The Hartree–Fock weight in pyrrolide, from energy moments

Pyrrolide, C₄H₄N⁻, is the planar ring N–CH–CH–CH–CH, numbered 1 to 5 in that order. The ring atoms lie on a circle in the yz plane, with z pointing from its centre to N1 and numbers increasing from +z towards +y, and outside bonds are radial. Its bonds, and their symmetric copies, are N1–C2 = 1.35, C2–C3 = 1.41, C3–C4 = 1.42 and C–H = 1.09 Å. Ĥ is the Coulomb Hamiltonian of 6 π electrons (30 more are frozen) in 5 orbitals: π₁² π₂² π₃² of Hartree–Fock (RHF) in cc-pVDZ, and the 2 virtual π combinations closest to the STO-3G space. Its rounded integrals define a finite-basis problem, not the continuum one. Energies are in mEh, with totals counted from E(RHF) = −208.218 Eh. The Fock levels are π₁ −301 (28% on N1), π₂ −90 (36% on N1), π₃ −64 (36% each on C2 and C5), π₄ 567 (36% on N1) and π₅ 576 (36% each on C3 and C4). Percentages are uncertified weights of orbitals on atoms and, below, of vectors in excitations i → a of the RHF determinant (only the largest are listed).

ψ is the lowest of 28 ¹A₁ states (in C₂v), with energy E₀. Bound w = |⟨Φ|ψ⟩|², for the RHF determinant Φ, from its Lanczos coefficients a_k (diagonal) and b_k, which encode its energy moments, and a sharp floor under the second level. Bounds are rounded outwards. Widths are taken from the printed bounds; other table entries, intermediate steps and diagnostics use unrounded values.

As exceptions, (V/D)², the share of the variance and the share of the slack come from the printed numbers.

The second ¹A₁ level (42% π₃ → π₅), rounded down, is β = 303. A verified Cholesky factorization of Ĥ − β plus a rank-one term proves that only ψ lies below it (this step needs the whole matrix, and is not timed below). So w is Φ's whole weight below 303. These are the heaviest excitations in ψ, each with the norm V and mean energy D of its part of ĤΦ, and the first-order weight (V/D)² (all uncertified):
excitation | coupling V | energy D | (V/D)² | weight in ψ
π₁ π₃ → π₄ π₅ | 66 | 1031 | 0.0041 | 0.0077
π₂ π₃ → π₄ π₅ | 78 | 876 | 0.0079 | 0.0069
π₃² → π₄² | 71 | 819 | 0.0075 | 0.0060
π₂² → π₅² | 71 | 854 | 0.0069 | 0.0057
π₃² → π₅² | 69 | 836 | 0.0068 | 0.0054

Their V² make up 63% of the variance, b₁² = 200.98². With a₁ = 0, Cantelli's inequality gives w ≥ 303²/(303² + 200.98²) ≈ 0.694. Next, a₂ = 903.58, so the Ritz values are 451.79 ∓ √(451.79² + 200.98²) = −42.69 and 946.27. As E₀ is below the first, averaging (Ĥ − 946.27)² in Φ gives w ≤ (200.98² + 946.27²)/988.96² ≈ 0.957 (Gauss). For the other side, the pivots of the Lanczos matrix minus β start from d₁ = −303, with d₂ = 903.58 − 303 + 200.98²/303 = 733.9. Closing the chain with a* = β + b₂²/d₂ = 303 + 276.03²/733.9 = 406.8 makes β an eigenvalue, with the levels −51.2, 303 and 1058.6 (Gauss–Radau) and the lowest eigenvector (1, −0.2549, 0.1536). No spectrum with these moments has less weight below β (Chebyshev–Markov–Stieltjes), so w ≥ 1/(1 + 0.2549² + 0.1536²) ≈ 0.918.

Repeating this for 5 steps (0.3 ms to find a_k and b_k), the lowest levels also enclose E₀ (Lehmann, Ritz). The last column uses the uncertified w = 0.95135:
k | a_k | b_k | d_k | a* | E₀ ≥ | E₀ ≤ | w ≥ | w ≤ | width/(1 − w)
1 | 0 | 201 | −303 | 170 | −133.4 | 0 | 0.694 | 1 | 6.3
2 | 904 | 276 | 734 | 407 | −51.3 | −42.6 | 0.918 | 0.957 | 0.80
3 | 1686 | 331 | 1279 | 389 | −45.03 | −44.67 | 0.9497 | 0.9518 | 0.043
4 | 1344 | 318 | 956 | 409 | −44.792 | −44.771 | 0.95125 | 0.95140 | 0.0031
5 | 1198 | 424 | 789 | 531 | −44.7804 | −44.7780 | 0.951339 | 0.951361 | 0.00045

At k = 3, 79% of the slack is in the lower bound, whose spectrum puts 0.0039 at 303. The true second level has 2.4×10⁻⁶, and the heaviest excited levels have 0.0033 at 763 (41% π₂ π₃ → π₄ π₅), 0.0045 at 795 (22% π₃² → π₄²) and 0.034 at 854 (18% π₁ π₂ → π₄²), uncertified. Lowering β to 129 or 25 would leave w ≥ 0.9456 or 0.922. Knowing E₀ = −44.78 would give Eckart's w ≥ 303/347.78 ≈ 0.871, and Gordon's w ≤ 1/(1 + (44.78/200.98)²) ≈ 0.953, and then [0.9471, 0.9515] at k = 2, [0.95115, 0.95137] at k = 3 and [0.951341, 0.951355] at k = 4.